Testing whether energies add for a sextic potential in five dimensions

(a) A particle in five dimensions has H = −∇² + V with V = 2r⁶ − r⁴/4 − r²/4 (ħ²/2m = 1). E₀ is its lowest energy with angular momentum ℓ = 1. Writing ψ = rYf(r), with Y a spherical harmonic, makes f a radial function in 7 dimensions, with ∇²f = f″ + 6f′/r and weight r⁶. Let e₁ and e₂ be the corresponding energies with V replaced by V₁ = r⁶ − r⁴/4 and by V₂ = r⁶ − r²/4. Prove or refute the claim E₀ ≥ e₁ + e₂.
(b) As in (a), with V = 2r⁶ − r⁴/4 − 9r² and V₂ = r⁶ − 9r².

Bounds are rounded outwards (lower ones down, upper ones up). Percentages and bounds on e₁ + e₂ come from the rounded numbers as printed.

(a) Adding the two Hamiltonians counts the kinetic energy twice, so the claim is not automatic. For real W(r), integrating ‖f′ + Wf‖² by parts gives H = A†A + U, with A = d/dr + W and U = V + div W − W², where div W = W′ + 6W/r (it is enough to treat f that vanish near r = 0). As A†A ≥ 0, H ≥ inf U, and a number lies under U if the difference can be written with no negative term.

For V₁. With W = ar, U = r⁶ − r⁴/4 − a²r² + 7a, and inf U is largest near a = 2.39. For W = 2r,
  div W = 14 and W² = 4r²
  U = r⁶ − r⁴/4 − 4r² + 14
  U − 671/64 = r⁶ − r⁴/4 − 4r² + 225/64 = (r² − 5/4)²(r² + 9/4) + r²/16 ≥ 0
so e₁ ≥ 671/64 > 10.48.

For V₂. With W = ar, U = r⁶ − (a² + 1/4)r² + 7a, and inf U is largest near a = 2.44. For W = 2r,
  div W = 14 and W² = 4r²
  U = r⁶ − 17r²/4 + 14
  U − 21/2 = r⁶ − 17r²/4 + 7/2 = r²(r² − 1)² + 2(r² − 21/16)² + 7/128 ≥ 0
so e₂ ≥ 21/2 = 10.5.

For V. The state f = e^(−ar²/2) has ⟨rⁿ⁺²⟩/⟨rⁿ⟩ = (n + 7)/(2a), and kinetic energy 7a/2. So ⟨H⟩ = 7a/2 + 693/(4a³) − 63/(16a²) − 7/(8a), which has a minimum near a = 3.43, and a = 7/2 gives E₀ ≤ 49/4 + 198/49 − 9/28 − 1/4 = 3081/196 < 15.72.

So E₀ ≤ 15.72 < 20.98 ≤ e₁ + e₂, and the claim is false. Numerically (uncertified) e₁ ≈ 12.867, e₂ ≈ 13.040 and E₀ ≈ 15.272, so the sum is off by 70% of the height above the bottom of the well (15.3).

(b) For V₁. With W = ar, U = r⁶ − r⁴/4 − a²r² + 7a, and inf U is largest near a = 2.39. For W = 2r,
  div W = 14 and W² = 4r²
  U = r⁶ − r⁴/4 − 4r² + 14
  U − 671/64 = r⁶ − r⁴/4 − 4r² + 225/64 = (r² − 5/4)²(r² + 9/4) + r²/16 ≥ 0
so e₁ ≥ 671/64 > 10.48.

For V₂. With W = ar³, U = (1 − a²)r⁶ + (9a − 9)r², and inf U is largest near a = 1.00. For W = r³,
  div W = 9r² and W² = r⁶
  U = 0
so e₂ ≥ 0.

For V. Take f = φ = r² e^(−2r²), so that f′/φ = 2/r − 4r. Averaging over the normalized φ², ⟨rⁿ⁺²⟩/⟨rⁿ⟩ = (n + 11)/8, so ⟨1/r²⟩ = 8/9, ⟨r²⟩ = 11/8, ⟨r⁴⟩ = 143/64 and ⟨r⁶⟩ = 2145/512. Then
  kinetic = ⟨16r² − 16 + 4/r²⟩ = 22 − 16 + 32/9 = 86/9
  potential = ⟨2r⁶ − r⁴/4 − 9r²⟩ = 2145/256 − 143/256 − 99/8 = −583/128
and E₀ ≤ 86/9 − 583/128 = 5761/1152 < 5.01.

So E₀ ≤ 5.01 < 10.48 ≤ e₁ + e₂, and the claim is false. Numerically (uncertified) e₁ ≈ 12.867, e₂ ≈ 0.000 and E₀ ≈ 4.683, so the sum is off by 66% of the height above the bottom of the well (12.4).